A bulk donor with Rashba coupling, in a Zeeman field

In effective atomic units, H = ½p² + 0.2(σ_xp_y − σ_yp_x) − 0.05σ_z − 1/r, with Pauli matrices σ. Enclose E, the lowest level with J_z = L_z + σ_z/2 = 3/2 and odd parity in z, in the 3D continuum.

Bounds, including intermediate ones, are rounded outwards (lower ones down, upper ones up), and each ε up to which W ≥ 0 is proved is rounded down. Gaps and percentages come from the printed numbers.

Without the attraction, H₀ has the lowest band ½p² − √((0.2p_y)² + (0.2p_x)² + 0.05²). At its minimum the spin lies along the field, and the energy is E₀ = −0.05.

Absorbing the coupling into a matrix gauge field costs at most (0.04 + 0.04)/2, so the diamagnetic inequality in z > 0 gives E ≥ −0.125 − 0.04 − 0.05 = −0.215. Giving 0.32p² to the attraction puts its lowest level in this sector, n = 3, at −(1/18)/0.64. Then the band of H₀ − 0.32p² starts at −0.2²/0.72 − 0.36·0.05²/0.08 ≥ −0.06681. Together, E ≥ −0.15362. From above, the trial function r² e^(−λr) with nℓ, m, spin = 3d, 1, ↑ has ⟨H⟩ = 0.5λ² − (1/3)λ − 0.05, and λ = 0.33 gives E ≤ −0.10555.

To prove E ≥ ε, show that H − ε has no negative eigenvalue. For a share t of the kinetic energy, write H − ε = [t(p² + λ²)/2 − 1/r] + W. The bracket is diagonal in the Sturmians, which are Coulomb functions with the common exponent λ and ⟨1/r⟩ = 1. Its entries are tλn − 1, with n = radial nodes + ℓ + 1, so only the first few are negative. If W ≥ 0, then W ≥ WP(PWP)⁻¹PW for any projector P (Aronszajn), and with P on a few Sturmians that leaves a finite matrix. For one function φ, with w = ⟨s, Wφ⟩ on each Sturmian s, the determinant changes sign, so that one negative eigenvalue is lifted, if ⟨φ, Wφ⟩ + Σw²/(tλn − 1) < 0. Sturmians left out of a table have w = 0.

Take t = 0.61, λ = 0.5 and ε = −0.14. Then the band of H₀ − 0.305p² starts at −0.2²/0.78 − 0.39·0.05²/0.08 ≥ −0.06347. That is at least ε + tλ²/2 = −0.06375, so W ≥ 0. For the single Sturmian φ with nℓ, m, spin = 3d, 1, ↑,
  Wφ = [0.585/r + 0.015 + 0.2(σ_xp_y − σ_yp_x) − 0.05σ_z]φ.
The table has each operator's element between s and φ at λ = 1. By scaling, w is their sum with the weights 0.015/0.5 = 0.03, 0.2 and −0.05/0.5 = −0.1, plus 0.585 for s = φ.
s (nℓ, m, spin) | overlap | σ_xp_y − σ_yp_x | σ_z | w | tλn − 1 | w²/(tλn − 1)
3d, 1, ↑ | 3 | 0 | 3 | 0.3750 | −0.085 | −1.654
4d, 1, ↑ | −√6/2 | 0 | −√6/2 | 0.08573 | 0.22 | 0.03341
4f, 2, ↓ | 0 | −√6 | 0 | −0.4899 | 0.22 | 1.091
The last column and ⟨φ, Wφ⟩ = 0.3750 add up to −0.15 < 0. That lifts the bracket's only negative entry, so E ≥ −0.14.

A mixture φ = Σ c·s does better, at t = 0.54, λ = 0.5 and ε = −0.1267. Then the band of H₀ − 0.27p² starts at −0.2²/0.92 − 0.46·0.05²/0.08 ≥ −0.05786. That covers ε + tλ²/2 = −0.0592. With ⟨X⟩ for ⟨s, Xφ⟩ at λ = 0.5,
  w = ⟨s, Wφ⟩ = 0.23·n·c + 0.0017⟨1⟩ + 0.2⟨σ_xp_y − σ_yp_x⟩ − 0.05⟨σ_z⟩.
s (nℓ, m, spin) | c | ⟨1⟩ | ⟨σ_xp_y − σ_yp_x⟩ | ⟨σ_z⟩ | w | tλn − 1 | w²/(tλn − 1)
3d, 1, ↑ | 20 | 132.25 | −17.146 | 132.25 | 3.983 | −0.19 | −83.50
4d, 1, ↑ | −5 | −88.99 | 2.828 | −88.99 | 0.2638 | 0.08 | 0.8699
4f, 2, ↓ | 7 | 58.828 | −50.299 | −58.828 | −0.5784 | 0.08 | 4.182
5d, 1, ↑ | 0 | 18.71 | 3.742 | 18.71 | −0.1553 | 0.35 | 0.069
5f, 2, ↓ | −1 | −29.799 | 14.142 | 29.799 | 0.1378 | 0.35 | 0.054
5g, 1, ↑ | 1 | 10.00 | −9.165 | 10.00 | −1.166 | 0.35 | 3.884
6d, 1, ↑ | 0 | 0 | −0.9258 | 0 | −0.1852 | 0.62 | 0.055
6f, 2, ↓ | 0 | 4.243 | 0.2182 | −4.243 | 0.2630 | 0.62 | 0.11
6g, 1, ↑ | 0 | −3.162 | 1.464 | −3.162 | 0.4455 | 0.62 | 0.32
6h, 2, ↓ | 0 | 0 | −3.416 | 0 | −0.6832 | 0.62 | 0.7528
Here Σ cw = 72.99 and the last column sums to −73.20. Their total is negative, so E ≥ −0.1267.

Now P takes all Sturmians with n ≤ N. The upper bound is Rayleigh–Ritz's in the same shells, with its own λ, and both are checked in interval arithmetic.
N | functions | λ | t | lower | upper | gap/binding | seconds, given λ
3 | 1 | 0.5 | 0.61 | −0.140 | −0.105 | 0.46 | 0.009
4 | 3 | 0.45 | 0.618 | −0.12705 | −0.1248 | 0.030 | 0.01
5 | 6 | 0.45 | 0.61 | −0.12645 | −0.12595 | 0.0066 | 0.009
7 | 15 | 0.45 | 0.61 | −0.1262314 | −0.1262276 | 5.0e-5 | 0.009
9 | 28 | 0.45 | 0.61 | −0.126229937 | −0.126229916 | 2.8e-7 | 0.01
The binding energy obeys 0.076229916 ≤ E₀ − E ≤ 0.076229937, and relative gaps use its lower end. The earlier lower bounds fall short of the best upper one by 116% (diamagnetic inequality), 36% (shared kinetic energy), 18% (one-function projection) and 0.62% (mixture).

Perturbation theory from −1/18 adds −0.05 at first order, and −0.08 (ℓ = 3) at second order. Its total, −0.1856, is below the best lower bound by 78% of the binding energy.

Keeping only the lowest angular momenta, at N = 7 and the same λ, with t searched afresh:
max ℓ | its weight in ψ at N = 9 (uncertified) | lower | upper
2 | 0.8476 | −0.142 | −0.105
3 | 0.1314 | −0.12702 | −0.1249
4 | 0.0192 | −0.12644 | −0.12597
5 | 0.0016 | −0.1262366 | −0.126213

At N = 7 and λ = 0.45, a small t leaves more Sturmians with tλn < 1, and a large t makes W ≥ 0 fail sooner:
t | 1/(tλ) | W ≥ 0 is proved up to ε = | lower
0.06 | 37.0 | −0.05608 | none found
0.2 | 11.1 | −0.07025 | none found
0.3 | 7.41 | −0.08083 | −0.12635
0.61 | 3.64 | −0.12524 | −0.1262314
0.8 | 2.78 | −0.18725 | −0.1873

The best Ritz function's moments (uncertified), with the first trial's in brackets, are ⟨1/r⟩ ≈ 0.135 (0.110), ⟨r⟩ ≈ 8.55 (10.6), ⟨σ_xp_y − σ_yp_x⟩ ≈ −0.223 (0) and ⟨σ_z⟩ ≈ 0.734 (1.00).

Other levels, bounded the same way:
sector | level | lower | upper | level − E ≥ | ≤
J_z = 1/2, even in z | 1 | −0.582916 | −0.582902 | −0.456687 | −0.456672
J_z = −1/2, even in z | 1 | −0.496722 | −0.496694 | −0.370493 | −0.370464
J_z = 3/2, even in z | 1 | −0.211527 | −0.211526 | −0.085298 | −0.085296

The sector's lowest level of H + gσ_z is concave in g, and its slope is the mean ⟨σ_z⟩. So the chords between lower bounds at ±g and E ≤ −0.126229916 enclose that mean.
g | lower at g | lower at −g | mean ≥ | ≤
0.01 | −0.119190749 | −0.133824753 | 0.703 | 0.760
0.002 | −0.124773251 | −0.127708749 | 0.728 | 0.740
0.0002 | −0.126083255 | −0.126376840 | 0.7333 | 0.7347